Driven two-mode Jaynes–Cummings model with a Stark term: seventh level of a sector

A doublet (σz = ±1, σ₊ = σ₋† = |↑⟩⟨↓|) couples to untruncated oscillators a and b. In units of a's quantum,
H = a†a + b†b + 0.1σz + 0.1σz a†a + 0.2(abσ₊ + a†b†σ₋) + 1.5(σ₊ + σ₋).
Enclose the seventh-lowest eigenvalue E among the states that H connects to |0,0,↓⟩ (no quanta in a, none in b).

Bounds are rounded outwards (lower ones down, upper ones up). Gaps come from the printed numbers.

abσ₊ annihilates |0,0,↓⟩, and σ₊ and a†b†σ₋ alternately generate |0,0,↓⟩, |0,0,↑⟩, |1,1,↓⟩, |1,1,↑⟩, |2,2,↓⟩, …. In this chain d(n) = ⟨n|H|n⟩ and β(n) = ⟨n−1|H|n⟩², counting sites from 0.
|j,j,↓⟩: d(2j) = j + j − 0.1 − 0.1j = 1.9j − 0.1, β(2j) = 0.04j².
|j,j,↑⟩: d(2j+1) = j + j + 0.1 + 0.1j = 2.1j + 0.1, β(2j+1) = 2.25.
Thus d = −0.1, 0.1, 1.8, 2.2, 3.7, 4.3, 5.6, 6.4, … and β = 0, 2.25, 0.04, 2.25, 0.16, 2.25, 0.36, 2.25, ….

For any weight q > 0, a link can lower the energy by at most qψ(n)² + (β/q)ψ(n−1)², by a completed square. So H ≥ diag R, with R(n) = d(n) − q(n) − β(n+1)/q(n+1) and q(0) = 0. For the tail, q(2j) = 0.5j and q(2j+1) = 2.5 give
R(2j) = 1.9j − 0.1 − 0.5j − 0.9 = 1.4j − 1,
R(2j+1) = 2.1j + 0.1 − 2.5 − 0.08(j+1) = 2.02j − 2.48.
Beyond site 11, R(n) ≥ R(12) = 7.4 ≥ x = 5.574, so there the pivots of H − x, eliminated inwards by p(n) = d(n) − x − β(n+1)/p(n+1), are at least q(n). From q(12) = 3, rounding down:
p(11): 5.026 − 1.44/3 → 4.546
p(10): 3.826 − 2.25/4.546 → 3.331
p(9): 2.926 − 1/3.331 → 2.625
p(8): 1.926 − 2.25/2.625 → 1.068
p(7): 0.826 − 0.64/1.068 → 0.226
p(6): 0.026 − 2.25/0.226 → −9.93
p(5): −1.274 + 0.36/9.93 → −1.238
p(4): −1.874 + 2.25/1.238 → −0.057
p(3): −3.374 + 0.16/0.057 → −0.567
p(2): −3.774 + 2.25/0.567 → 0.194
p(1): −5.474 − 0.04/0.194 → −5.681
p(0): −5.674 + 2.25/5.681 → −5.278
With six negative pivots, Sylvester's law of inertia allows at most six levels below x, so E ≥ 5.574.

Cutting the chain after site 11 can only raise each level (Ritz). At x = 5.576, rounding up:
p(11): 5.024 → 5.024
p(10): 3.824 − 2.25/5.024 → 3.377
p(9): 2.924 − 1/3.377 → 2.628
p(8): 1.924 − 2.25/2.628 → 1.068
p(7): 0.824 − 0.64/1.068 → 0.225
p(6): 0.024 − 2.25/0.225 → −9.976
p(5): −1.276 + 0.36/9.976 → −1.239
p(4): −1.876 + 2.25/1.239 → −0.06
p(3): −3.376 + 0.16/0.06 → −0.709
p(2): −3.776 + 2.25/0.709 → −0.602
p(1): −5.476 + 0.04/0.602 → −5.409
p(0): −5.676 + 2.25/5.409 → −5.26
Seven are negative, so E < 5.576.

Likewise, with more digits and enough sites to converge, for levels 1 to 8:
level | uncoupled | lower | upper
1 | −0.1 | −1.5103 | −1.5102
2 | 0.1 | 0.4542 | 0.4543
3 | 1.8 | 1.5092 | 1.5093
4 | 2.2 | 2.3895 | 2.3896
5 | 3.7 | 3.5388 | 3.5389
6 | 4.3 | 4.3072 | 4.3073
7 | 5.6 | 5.5746 | 5.5747
8 | 6.4 | 6.2302 | 6.2303
Levels 7 and 8 stay at least 0.655 apart.

Levels 6 to 8 have the mean spacing D ≈ 0.962. Each row is a separate certificate, whose pivots keep more digits than the worked ones.
last site kept | lower (pivots) | upper (chain cut there) | gap/D | time
6 | 3.58 (tail) | 6.06 | 2.6 | 3 ms
7 | 4.60 (tail) | 5.63 | 1.1 | 3 ms
9 | 5.5730 | 5.5784 | 0.0056 | 4 ms
10 | 5.5739 | 5.5752 | 0.0014 | 4 ms
12 | 5.5746332 | 5.5746394 | 6.4e-6 | 3 ms
14 | 5.574637385 | 5.574637396 | 1.1e-8 | 3 ms
(tail): set by the least R further out.

The uncertified eigenvector's largest weights are 50.4% on |2,2,↑⟩, 34.3% on |2,2,↓⟩ and 8.1% on |3,3,↑⟩, with ⟨a†a⟩ ≈ 2.20, ⟨b†b⟩ ≈ 2.20 and ⟨σz⟩ ≈ 0.214.